The anatomy of a DQG certificate for the thiopyrylium ion (C₅H₅S⁺) with C3–H3 at 1.6 Å, (10e, 10o)

The model geometry is planar C2v, with these bond lengths in Å: C1–C2, C1–C5 1.39; C2–C3, C4–C5 1.37; C3–S, C4–S 1.69; C1–H1 1.08; C2–H2, C5–H5 1.08; C3–H3, C4–H4 1.08. Angles: C5–C1–C2 123°, C3–C2–C1 123°, H2–C2–C1 119°, H3–C3–C2 121°. From there C3–H3 is set to 1.6 Å, the pieces moving rigidly. H is the Coulomb Hamiltonian of 10 electrons in the 10 natural orbitals of a ¹A′ CASSCF/6-31G solution, with 20 inner orbitals (19 a′, 1 a″) kept full. This finite model is defined by its integrals in double precision, and its lower bounds say nothing about the continuum.

Orbitals (Cs labels; main atomic weights):
1 (a′): σ(C1–C2); C2 2p 39%, C1 2p 38%
2 (a″): π(C–S, C–C); S 3p 37%, C4 2p 20%, C3 2p 16%
3 (a″): π(C1–C2, C1–C5); C1 2p 35%, S 3p 33%, C2 2p 19%
4 (a′): σ(C3–H3); C3 2p 42%, H3 1s 42%
5 (a″): π(C2–C3, C4–C5); C3 2p 30%, C4 2p 27%, C5 2p 24%
6 (a″): π*(C–S); C1 2p 30%, C3 2p 27%, S 3p 25%
7 (a″): π*(C2–C3, C4–C5); C2 2p 29%, C5 2p 28%, C4 2p 26%
8 (a′): σ*(C3–H3); H3 1s 57%, C3 2p 27%
9 (a″): π*(C–C); C1 2p 27%, C2 2p 24%, C5 2p 23%
10 (a′): σ*(C1–C2); C1/C2 2p 56%, C2 2s 21%

The determinant Φ with occupations |2222200000⟩ lies at −589.2910 hartree. E is H's lowest singlet eigenvalue, in millihartree (mEh) from there, and −E will be called the correlation energy. Which spin and symmetry blocks of the D, Q and G conditions carry the lower bound, and which squares hold its slack?

Energy bounds are rounded outwards (lower ones down, upper ones up). The gaps and percentages that follow come from the printed numbers, except the channels' shares in Φ and Ψ, which are rounded to add up to 100%.

⟨H⟩ is linear in the one- and two-electron density matrices (the moments), so its minimum under conditions that every state obeys is a lower bound, here certified in interval arithmetic. The minimizing moments are called the optimum. With annihilators a, occupations n = a†a and their total N, ⟨B†B⟩ ≥ 0 for any linear combination B of monomials aa (D), a†a† (Q) or a†a (G). The moments are spin-invariant, and obey the sum rules ⟨X(N − 10)⟩ = ⟨XS_z⟩ = 0 for X = 1 or a†a. So the 10 electrons form 15 singlet and 30 triplet pairs, as do the 10 holes. The singlet operators are P(p,q) = (a_p↑a_q↓ + a_q↑a_p↓)/√2, P(p,p) = a_p↑a_p↓ and C(p,q) = (a†_p↑a_q↑ + a†_p↓a_q↓)/√2, and the triplets are represented by R(p,q) = a_p↑a_q↑ and M(p,q) = a†_p↑a_q↓. Each condition thus splits into a singlet and a triplet channel, which are matrices with a row for each operator.

Full CI (9,772 ¹A′ functions) gives a state Ψ with the leading weights |2222200000⟩ 0.849, |2220200200⟩ 0.032, |2212111000⟩ 0.016, |2222002000⟩ 0.015, |2202220000⟩ 0.013, |2122101010⟩ 0.0084 and occupations 1.982, 1.958, 1.922, 1.919, 1.899, 0.096, 0.086, 0.081, 0.039, 0.018. Ψ proves E ≤ −138.7 and is numerically exact, so a lower bound's gap to that is its own slack. DQG gives E ≥ −165.3 in 1.9 s, a gap of 26.6 mEh, or 19% of the correlation energy.

The multipliers found write H − L = Σ w B†B, with L the bound and w ≥ 0 in mEh, up to the sum rules and the spin average. So in Φ the squares add up to −L = 165.3 mEh. These are the largest, with the leading terms of each normalized B (all such details are uncertified).
block | terms of B that annihilate Φ | its other terms | w | ⟨B†B⟩ in Φ | product
G singlet A′ | 0.85 C(4,8) − 0.17 C(8,8) − 0.13 C(5,7) + … | 0.19 C(8,4) − 0.16 C(4,4) + 0.11 C(5,5) + 0.08 C(2,2) − 0.07 C(6,5) + … | 569 | 0.047 | 26.7
G singlet A′ | 0.52 C(1,10) − 0.35 C(8,8) + 0.31 C(10,10) + … | −0.34 C(4,4) + 0.31 C(1,1) + 0.11 C(3,3) + 0.08 C(6,3) + 0.06 C(10,1) + … | 1278 | 0.018 | 23.0
G singlet A′ | 0.69 C(1,10) − 0.31 C(10,10) + 0.19 C(8,8) + … | −0.31 C(1,1) + 0.19 C(4,4) + 0.08 C(2,2) + 0.07 C(10,1) − 0.06 C(7,3) + … | 1072 | 0.019 | 20.4
G triplet A′ | 0.50 M(5,9) + 0.41 M(2,9) + 0.40 M(2,7) + … | −0.11 M(7,5) + 0.10 M(6,3) − 0.07 M(7,2) − 0.06 M(9,5) − 0.05 M(8,4) + … | 276 | 0.039 | 10.8
That is 49% of the sum.

In Ψ they add up to the gap, and the bound would be exact if every B annihilated Ψ. These are the largest there.
block | terms of B that annihilate Φ | its other terms | w | ⟨B†B⟩ in Ψ | product
G singlet A′ | 0.52 C(1,10) − 0.35 C(8,8) + 0.31 C(10,10) + … | −0.34 C(4,4) + 0.31 C(1,1) + 0.11 C(3,3) + 0.08 C(6,3) + 0.06 C(10,1) + … | 1278 | 0.0016 | 2.04
G singlet A′ | 0.69 C(1,10) − 0.31 C(10,10) + 0.19 C(8,8) + … | −0.31 C(1,1) + 0.19 C(4,4) + 0.08 C(2,2) + 0.07 C(10,1) − 0.06 C(7,3) + … | 1072 | 0.0017 | 1.82
G singlet A′ | 0.35 C(5,6) − 0.31 C(1,10) + 0.31 C(7,9) + … | −0.29 C(4,4) + 0.19 C(5,5) + 0.19 C(2,2) − 0.18 C(1,1) + 0.10 C(3,3) + … | 686 | 0.0024 | 1.65
G singlet A′ | 0.85 C(4,8) − 0.17 C(8,8) − 0.13 C(5,7) + … | 0.19 C(8,4) − 0.16 C(4,4) + 0.11 C(5,5) + 0.08 C(2,2) − 0.07 C(6,5) + … | 569 | 0.0015 | 0.854
That is 24% of the sum.

Each channel's share of those two sums, over all its squares before rounding, and the bound without it:
channel | rows | in Φ | in Ψ | E ≥ without it | factor on the gap
D singlet | 55 | 11% | 9% | −171.5 | ×1.23
D triplet | 45 | < 1% | 8% | −167.3 | ×1.08
Q singlet | 55 | 12% | 9% | −173.0 | ×1.29
Q triplet | 45 | < 1% | 3% | −165.7 | ×1.02
G singlet | 100 | 55% | 47% | −1554 | ×53.2
G triplet | 100 | 22% | 24% | −182.3 | ×1.64

Without the G singlet, the optimum violates G, for example on orbitals 1 [σ(C1–C2)], 4 [σ(C3–H3)], 8 [σ*(C3–H3)] and 10 [σ*(C1–C2)]. Take B₁ = a†₁₀↑a₈↑ and B₂ = a†₁↑a₄↑.
rounded mean of | Ψ | optimum
B₁†B₁ = n₈↑(1−n₁₀↑) = n₈↑ − n₈↑n₁₀↑ | 0.040 | 0.040
B₂†B₂ = (1−n₁↑)n₄↑ = n₄↑ − n₁↑n₄↑ | 0.009 | −0.023
B₁†B₂ = a†₈↑a₁₀↑a†₁↑a₄↑ = a†₁↑a†₈↑a₁₀↑a₄↑ | 0.001 | −0.225
The last column's −0.023 for B₂ is already impossible, and the cross term makes it worse. For B = B₁ + B₂, ⟨B†B⟩ = 0.040 − 0.023 − 2×0.225 = −0.433, against 0.051 in Ψ.

Without the G triplet, the optimum violates G, for example on orbitals 6 [π*(C–S)], 8 [σ*(C3–H3)] and 9 [π*(C–C)]. Take B₁ = a†₈↑a₈↓ and B₂ = a†₆↑a₉↓.
rounded mean of | Ψ | optimum
B₁†B₁ = (1−n₈↑)n₈↓ = n₈↓ − n₈↑n₈↓ | 0.004 | 0.001
B₂†B₂ = (1−n₆↑)n₉↓ = n₉↓ − n₆↑n₉↓ | 0.014 | −0.001
B₁†B₂ = a†₈↓a₈↑a†₆↑a₉↓ = −a†₆↑a†₈↓a₉↓a₈↑ | 0.001 | 0.008
The last column's −0.001 for B₂ is already impossible, and the cross term makes it worse. For B = B₁ − B₂, ⟨B†B⟩ = 0.001 − 0.001 − 2×0.008 = −0.016, against 0.016 in Ψ.

Without the Q singlet, the optimum violates Q, for example on orbitals 3 [π(C1–C2, C1–C5)], 5 [π(C2–C3, C4–C5)] and 6 [π*(C–S)]. Take B₁ = a†₆↑a†₆↓, B₂ = a†₅↑a†₅↓ and B₃ = a†₃↑a†₃↓.
rounded mean of | Ψ | optimum
B₁†B₁ = (1−n₆↑)(1−n₆↓) = 1 − n₆↑ − n₆↓ + n₆↑n₆↓ | 0.931 | 0.912
B₂†B₂ = (1−n₅↑)(1−n₅↓) = 1 − n₅↑ − n₅↓ + n₅↑n₅↓ | 0.028 | 0.033
B₃†B₃ = (1−n₃↑)(1−n₃↓) = 1 − n₃↑ − n₃↓ + n₃↑n₃↓ | 0.021 | 0.023
B₁†B₂ = a₆↓a₆↑a†₅↑a†₅↓ = a†₅↑a†₅↓a₆↓a₆↑ | −0.079 | −0.123
B₁†B₃ = a₆↓a₆↑a†₃↑a†₃↓ = a†₃↑a†₃↓a₆↓a₆↑ | −0.117 | −0.153
B₂†B₃ = a₅↓a₅↑a†₃↑a†₃↓ = a†₃↑a†₃↓a₅↓a₅↑ | 0.013 | 0.000
For B = B₁ + 2B₂ + 3B₃, the last column gives ⟨B†B⟩ = 0.912 + 4×0.033 + 9×0.023 − 4×0.123 − 6×0.153 + 12×0.000 = −0.159, against 0.370 in Ψ.

Without the D singlet, the optimum violates D, for example on orbitals 5 [π(C2–C3, C4–C5)], 6 [π*(C–S)] and 7 [π*(C2–C3, C4–C5)]. Take B₁ = a₅↓a₅↑, B₂ = a₆↓a₆↑ and B₃ = a₇↓a₇↑.
rounded mean of | Ψ | optimum
B₁†B₁ = n₅↑n₅↓ | 0.927 | 0.916
B₂†B₂ = n₆↑n₆↓ | 0.027 | 0.028
B₃†B₃ = n₇↑n₇↓ | 0.022 | 0.021
B₁†B₂ = a†₅↑a†₅↓a₆↓a₆↑ | −0.079 | −0.116
B₁†B₃ = a†₅↑a†₅↓a₇↓a₇↑ | −0.125 | −0.148
B₂†B₃ = a†₆↑a†₆↓a₇↓a₇↑ | 0.014 | −0.003
For B = B₁ + 2B₂ + 3B₃, the last column gives ⟨B†B⟩ = 0.916 + 4×0.028 + 9×0.021 − 4×0.116 − 6×0.148 − 12×0.003 = −0.171, against 0.335 in Ψ.

Without the D triplet, the optimum violates D, for example on orbitals 1 [σ(C1–C2)] and 10 [σ*(C1–C2)]. For B = a₁₀↑a₁↑, B†B = n₁↑n₁₀↑ has the mean 0.0007 in Ψ, but −0.0017 in that optimum.

Dropping a single symmetry block of G gives these lower bounds, and factors on the gap.
symmetry | rows | singlet | triplet
A′ | 52 | −1518 (×51.9) | −182.0 (×1.63)
A″ | 48 | −169.6 (×1.16) | −165.6 (×1.01)